Lehmann's bounds on four ¹Σ⁺ levels of BeLiHe⁷⁺ (line with spacings R and 2R, R = 0.8 bohr)

Two electrons move in the continuum around fixed nuclei: He, Li and Be lie on a line in that order, with spacings R and 2R, where R = 0.8. In atomic units Ĥ = h₁ + h₂ + 1/r₁₂, with h = −∇²/2 − 2/r_He − 3/r_Li − 4/r_Be. Energies omit the nuclear repulsion, 6/0.8 + 12/1.6 + 8/2.4 ≈ 18.333. The point group is C∞v, of whose rotations about the z axis only multiples of 45° are used to sort the states. In the sector ¹Σ⁺ (totally symmetric), the levels are E₀ ≤ E₁ ≤ …, with each multiplet counted once. Enclose the lowest few together.

Energy bounds are rounded outwards (lower ones and ρ down, upper ones up), and certified gaps are rounded up. Heights above E₀ and their percentages come from the printed bounds.

The states of h below −2.06 are counted by the eigenvalues above 1 of its Birman–Schwinger kernel. Expanding that in 1950 Sturmians, with a bound on the rest, shows that eigenvalue number 26 is at most 0.991, so there are only 25: 9×σ + 5×π + 2×δ + φ. Gaussian orbitals |i⟩ approximate those, and 5×σ + 3×π more allow for correlation. Bounds on their residuals prove h ≥ Σ eᵢ|i⟩⟨i| − 2.06(1 − P), where P projects on all 36. These are the main ones used below, with their radius about the centre of charge, their mean inverse distance from each kind of centre (which shows where they sit) and their e:

orbital | √⟨r²⟩ | ⟨1/r_He⟩ | ⟨1/r_Li⟩ | ⟨1/r_Be⟩ | e
1σ | 1.12 | 0.43 | 0.66 | 3.94 | −10.757
2σ | 0.840 | 1.43 | 2.98 | 0.66 | −9.556
3σ | 1.28 | 1.93 | 1.30 | 0.67 | −6.115
4σ | 1.3 | 0.86 | 1.29 | 0.94 | −4.727
5σ | 1.9 | 0.40 | 0.51 | 1.07 | −3.985

Without repulsion a configuration has its bare energy, the sum of its e. A state with an electron outside P is only known to lie above −10.757 − 2.06 = −12.817, a ceiling on every bound from these orbitals. Bazley's projection restores part of the repulsion: by Cauchy–Schwarz, 1/r₁₂ is at least the operator that is (Q r₁₂ Q)⁻¹ on a set Q of configurations and 0 elsewhere, so that replacement lowers every level.

Alone in Q, a configuration is lifted by 1/⟨r₁₂⟩, which is less than its true ⟨1/r₁₂⟩, while the others stay at their bare energies. The lowest few are:

sector | configuration | bare | ⟨r₁₂⟩ | bare + 1/⟨r₁₂⟩ | ⟨1/r₁₂⟩
¹Σ⁺ | (1σ)² | −10.757 − 10.757 = −21.514 | 0.5718 | −19.77 | 2.45
¹Σ⁺ | 1σ 2σ | −10.757 − 9.556 = −20.313 | 1.700 | −19.72 | 0.692
¹Σ⁺ | (2σ)² | −9.556 − 9.556 = −19.112 | 0.7346 | −17.75 | 1.88
¹Σ⁺ | 1σ 3σ | −10.757 − 6.115 = −16.872 | 1.984 | −16.37 | 0.682
¹Σ⁺ | 2σ 3σ | −9.556 − 6.115 = −15.671 | 0.9443 | −14.61 | 1.42
¹Σ⁺ | 1σ 4σ | −10.757 − 4.727 = −15.484 | 1.617 | −14.87 | 0.928
¹Σ⁺ | 1σ 5σ | −10.757 − 3.985 = −14.742 | 1.335 | −13.99 | 1.05

That projection supplies a ρ ≤ Eₙ. Take the lowest n Ritz functions ψ of K correlated Gaussians, with upper bounds λ and residuals r = (Ĥ − λ)ψ. If their matrix of (Ĥ − x)(Ĥ − ρ) has k negative eigenvalues, then at least k levels lie between x and ρ, so Eₙ₋ₖ > x. That is Lehmann's bound. Even with half its kinetic energy, h is certified to stay above −23. So with T the electrons' kinetic energy and any s > 0, Ĥ + c ≥ (T + s)/2 for c = 46 + s/2. Dividing the product by Ĥ + c gives a weighted bound, in which (ρ + c)μ takes the place of ‖r‖² when x is near λ, for a certified μ ≥ 2⟨r|(T + s)⁻¹|r⟩. For comparison, "one by one" estimates the gap from applying that to single functions from the top down, each taking as its ρ the better of the result for the level above and Bazley's bound on it.

¹Σ⁺ has 14·15/2 (σ⊗σ) + 8·9/2 (π⊗π) + 2·3/2 (δ⊗δ) + 1·2/2 (φ⊗φ) = 145 configurations. With Q made from the lowest orbitals:

orbitals | size of Q | E₀ ≥ | E₁ ≥ | E₂ ≥ | E₃ ≥ | E₄ ≥
1 | 1 | −20.313 | −19.766 | −19.112 | −16.872 | −15.671
2 | 3 | −19.882 | −19.539 | −17.712 | −16.872 | −15.671
3 | 6 | −19.879 | −19.510 | −17.690 | −16.338 | −15.484
5 | 7 | −19.878 | −19.510 | −17.684 | −16.337 | −15.484
8 | 13 | −19.868 | −19.488 | −17.611 | −16.308 | −14.770
12 | 25 | −19.851 | −19.457 | −17.608 | −16.291 | −14.743
18 | 47 | −19.849 | −19.450 | −17.588 | −16.286 | −14.734
25 | 64 | −19.846 | −19.447 | −17.584 | −16.284 | −14.733
31 | 98 | −19.834 | −19.407 | −17.553 | −16.275 | −14.696
36 | 145 | −19.803 | −19.290 | −17.470 | −16.264 | −14.671

Take n = 4, ρ = −14.671, s = 10 and c = 51. In brackets is each Ritz value's gap to its weighted lower bound, with both rounded outwards:

K | λ₀ | λ₁ | λ₂ | λ₃ | seconds
8 | −19.345 (13.475) | −18.697 (13.423) | −16.357 (8.214) | −15.611 (8.301) | 0.1
16 | −19.643 (2.840) | −18.926 (3.282) | −17.099 (4.025) | −16.029 (4.909) | 0.2
32 | −19.715 (0.501) | −19.034 (0.484) | −17.290 (1.004) | −16.163 (2.051) | 0.4
64 | −19.742 (0.079) | −19.058 (0.071) | −17.315 (0.224) | −16.212 (0.390) | 1.3
128 | −19.7462 (0.0095) | −19.061 (0.011) | −17.322 (0.024) | −16.219 (0.050) | 4.6
256 | −19.74676 (0.00080) | −19.06166 (0.00085) | −17.3233 (0.0029) | −16.2206 (0.0040) | 18

At K = 256, the certified gaps compare with the estimates from the matrix's diagonal alone:

level | ‖r‖²/(ρ − λ) | unweighted gap | μ(ρ + c)/(ρ − λ) | weighted gap | one by one
E₀ | 3.16/5.07576 ≈ 0.62 | 0.63 | 0.000110·36.329/5.07576 ≈ 0.00079 | 0.00080 | 0.0051
E₁ | 3.59/4.39066 ≈ 0.82 | 0.83 | 0.000102·36.329/4.39066 ≈ 0.00084 | 0.00085 | 0.0020
E₂ | 1.83/2.6523 ≈ 0.69 | 0.80 | 0.000206·36.329/2.6523 ≈ 0.0028 | 0.0029 | 0.0065
E₃ | 2.94/1.5496 ≈ 1.9 | 1.8 | 0.000165·36.329/1.5496 ≈ 0.0039 | 0.0040 | 0.0039

level | leading configurations (uncertified) | best enclosure | height above E₀
E₀ | 1σ 2σ 81%, (1σ)² 18% | [−19.74756, −19.74676] | —
E₁ | (1σ)² 79%, 1σ 2σ 18% | [−19.06251, −19.06166] | [0.68425, 0.68590] (±0.12%)
E₂ | (2σ)² 97% | [−17.3262, −17.3233] | [2.42056, 2.42426] (±0.076%)
E₃ | 1σ 3σ 95% | [−16.2246, −16.2206] | [3.52216, 3.52696] (±0.068%)